Ground-state energy of soft matter on a line with the double-Gaussian potential exp(−0.8r²) − 0.25 exp(−2.4r²)

Identical classical particles lie on a line at mean density 1, with the pair energy v(r) = exp(−0.8r²) − 0.25 exp(−2.4r²). They may coincide. Bound e₀, the infimum of the energy per particle e over all periodic configurations, with any cell and any number of particles in it.

Bounds are rounded outwards (lower ones down, upper ones up). Unless stated otherwise, gaps come from the printed bounds, and shares of the gap are rounded so that they add up.

Poisson summation gives, for any smooth and rapidly falling radial h,
e = [ĥ(0) − h(0)]/2 + ½ Σ n (v − h)(r) + ½ Σ m ĥ(k),
where n is the mean number of partners at distance r, m ≥ 0 is the Bragg intensity at |k| > 0 (1 for each reciprocal vector of a lattice), and transforms use exp(−2πik·x). The first term is Cohn and Kumar's bound if h ≤ v and ĥ ≥ 0. Numerically v̂(0) = 1.6956, and v̂ dips to −0.042 at k = 0.61, so h = v isn't allowed. The evenly spaced crystal has its first Bragg shell at 1.000, and putting that at the dip would take (1.000/0.61) = 1.6 particles per site.

The best trial crystal from a wider scan, and four of its rivals, with each pair on a site costing v(0) = 0.75. Both v and e use the unrounded r, and e covers all shells, with the tail bounded.
crystal | per site | first three r (n) on other sites | v(r) | e, at most
evenly spaced | 2 | 2 (4), 4 (4), 6 (4) | 0.0407, 2.76×10⁻⁶, <10⁻¹² | 0.4565
evenly spaced | 1 | 1 (2), 2 (2), 3 (2) | 0.427, 0.0407, 0.000747 | 0.4682
evenly spaced | 3 | 3 (6), 6 (6), 9 (6) | 0.000747, <10⁻¹², <10⁻¹² | 0.753
evenly spaced | 4 | 4 (8), 8 (8), 12 (8) | 2.76×10⁻⁶, <10⁻¹², <10⁻¹² | 1.126
evenly spaced | 5 | 5 (10), 10 (10), 15 (10) | 2.1×10⁻⁹, <10⁻¹², <10⁻¹² | 1.51
Thick alternating slabs of two crystals do better: evenly spaced with 2 per site (volume 0.95 per particle, e ≤ 0.48631) and evenly spaced with 1 per site (volume 1.16 per particle, e ≤ 0.34445). The lever rule gives them 16/21 and 5/21 of the particles, so e₀ ≤ 0.4526.

A certificate of degree 3. With x = 0.3πr² and y = πk²/0.3, the transform takes x, x², x³ times e⁻ˣ to 0.5 − y, 0.75 − 3y + y², 1.875 − 11.25y + 7.5y² − y³ times 0.3^(−1/2) e⁻ʸ. So
h = (0.749 + 0.231x + 0.0563x² − 0.0147x³) e⁻ˣ has
ĥ = 0.3^(−1/2) (0.8791625 − 0.234525y − 0.05395y² + 0.0147y³) e⁻ʸ.
Interval arithmetic proves h ≤ v and ĥ ≥ 0. It's nearly tight at r = 0 (v = 0.7500, h = 0.7490), r = 1.66 (v = 0.1100, h = 0.1096) and k = 0.61 (ĥ = 0.00059). With ĥ(0) = 1.6051 it gives e₀ ≥ 0.428.

Higher degrees, verified in the same way, with the best of five widths. Gaps are relative to the correlation energy, 0.3952, by which the upper bound undercuts the 0.8478 of uncorrelated particles. The shells (uncertified) are the first with a weight over 0.001 in the relaxed optimum, the cheapest n, m ≥ 0 that obey Poisson's formula to that degree. No configuration need have them.
degree | x/πr² | r (n) | k (m) | lower bound | gap | seconds (for that width)
3 | 0.3 | 0 (0.65), 1.658 (3.37) | 0.611 (2.07) | 0.4296 | 5.8% | 0.03
7 | 0.4 | 0 (0.66), 1.659 (3.32), 3.316 (3.32) | 0.603 (2), 1.206 (2) | 0.4302 | 5.7% | 0.04
Degrees 15, 27 and 41 gave no better verified bound. So 0.4302 ≤ e₀ ≤ 0.4526.

The gap, from unrounded values, shell by shell in the best trial state (within a slab, m is multiplied by its density):
crystal, per site | shell | n or m | share of gap
evenly spaced, 2 | r = 0 | 1 | under 0.1%
evenly spaced, 2 | r = 1.9 | 4 | 8.1%
evenly spaced, 2 | k = 0.526 | 2.11 | 37.1%
evenly spaced, 2 | k = 1.053 | 2.11 | 1.5%
evenly spaced, 1 | r = 1.16 | 2 | 21.2%
evenly spaced, 1 | r = 2.32 | 2 | 1.7%
evenly spaced, 1 | k = 0.862 | 1.72 | 4.1%
evenly spaced, 1 | k = 1.724 | 1.72 | under 0.1%
The density difference between the slabs, which is intensity near k = 0, supplies 26.3%. Farther shells supply under 0.1%.

The last h also proves e₀ ≥ 0.8052ρ − 0.375 at every density ρ. If no two particles are closer than r₀, h ≤ v is only needed beyond it, and degree 41 gives e ≥ 0.4400 for r₀ = 0.3, e ≥ 0.4507 for r₀ = 0.5 and e ≥ 0.4584 for r₀ = 0.7. So no configuration that keeps all particles 0.7 apart can reach e₀.

The relaxed optimum ignores that particles are indivisible. Its shells, unrounded, give the count X in a random interval of length 1.6 the variance 0.093, but an integer with that mean has at least 0.24. Averaging (X − 1)(X − 2) ≥ 0 gives Yamada's condition Σ n γ(r) ≥ 1.2, where γ is the overlap of two such windows, which ends at r = 1.6. So h + λγ ≤ v adds 0.6λ to the bound. With λ ≈ 0.049 and a new h of degree 7, 0.4320 ≤ e₀ ≤ 0.4526, which closes 8.0% of the gap. The first shells move to r (n) = 0 (0.74), 1.49 (0.18), 1.757 (3.32), 3.557 (4.02).